Frustrating spins 7/2 on a square with coupled diagonals

All 4 sites have spin s = 7/2. H = Σ J Sᵢ·Sⱼ over 6 bonds:
J = 3 on 2–4
J = 2 on 1–2, 2–3
J = x on 1–3, 1–4, 3–4
As x rises from 0, bound the first point x* at which the ground state's total spin changes.

Bounds are rounded outwards (lower ones down, upper ones up), and the intercepts and slopes of the states' lines are rounded up. Percentages come from the printed bounds.

Write H = A + xB. For x ≤ 0, Lieb–Mattis applies to the sublattices {1,3,4} and {2}, of spins 3×7/2 = 21/2 and 7/2, so S = 7. Let E be the lowest energy with S = 7, and F that of the other 14 sectors. Certified diagonalization (<0.1 s) gives, at x = 0:
S | multiplets | energy ≥ | slope ⟨B⟩ ≤
3 | 38 | −66.825 | 0.673
4 | 42 | −73.599 | 8.163
5 | 43 | −80.420 | 16.657
6 | 41 | −87.275 | 26.153
7 | 36 | −94.153 | 36.652
8 | 28 | −75.709 | 36.558
9 | 21 | −54.894 | 36.477
10 | 15 | −31.686 | 36.422
The 7 sectors left out have energy ≥ −60.123.

Split B into solvable pieces, with S(…) summing spins:
  0.5 S(1,3,4)² ≥ 0.5×(1/2)×(3/2) = 0.375
Subtract the squares' s(s+1) terms, 1.5×15.75 = 23.625. So B ≥ 0.375 − 23.625 = −23.25. By Weyl, F ≥ −87.275 − 23.25x while E's state at x = 0 gives E ≤ −94.152 + 36.652x, so x* ≥ 6.877/59.902 ≥ 0.114.

E and F are concave, so they lie above their chords and below their states' lines ⟨A⟩ + x⟨B⟩. The spin holds while one of E's lines is under F's chords, and has changed once one of F's lines is under E's chords. A coarse scan first finds the spin changed at x = 1, so start there.
x = 1: E ≥ −57.574 with line −94.026 + 36.453x, and F ≥ −66.207 (S = 3) with line −66.728 + 0.522x.
  −94.152 + 36.652x minus F's chord is −6.877 at 0 and 8.707 at 1, so x* ≥ 1×6.877/15.584 ≥ 0.44.
  S = 6's line from x = 0, −87.274 + 26.153x, minus E's chord is 6.879 at 0 and −3.547 at 1, so x* ≤ 1×6.879/10.426 ≤ 0.66.
x = 0.5: E ≥ −75.841 with line −94.136 + 36.592x, and F ≥ −74.211 (S = 6) with line −87.257 + 26.095x.
  [0, 0.5] is safe: at worst, at 0.5, −75.840 < −74.211.
  −94.136 + 36.592x minus F's chord is −1.629 at 0.5 and 8.663 at 1, so x* ≥ 0.5 + 0.5×1.629/10.292 ≥ 0.579.
  −87.257 + 26.095x minus E's chord is 1.6315 at 0.5 and −3.588 at 1, so x* ≤ 0.5 + 0.5×1.6315/5.2195 ≤ 0.657.
x = 0.7: E ≥ −68.526 with line −94.111 + 36.552x, and F ≥ −68.996 (S = 6) with line −87.233 + 26.056x.
  −94.111 + 36.552x minus F's chord is −1.624 at 0.5 and 0.4714 at 0.7, so x* ≥ 0.5 + 0.2×1.624/2.0954 ≥ 0.6550.
  −87.233 + 26.056x minus E's chord is 1.636 at 0.5 and −0.4678 at 0.7, so x* ≤ 0.5 + 0.2×1.636/2.1038 ≤ 0.6556.

So 0.6550 ≤ x* ≤ 0.6556. The width is 0.092% of the lower end, and Weyl's bound reached 17% of that end. To first order in x, S = 6 would cross at (−87.275 + 94.153)/(36.652 − 26.153) ≈ 0.655. Classical spins start to cant near 0.667. Further diagonalization finds a ground state with S = 6 at x = 0.657; S = 3 at x = 1; S = 0 at x = 2; S = 1 at x = 3 and 4; S = 2 at x = 6; S = 3 at x = 10 and 20.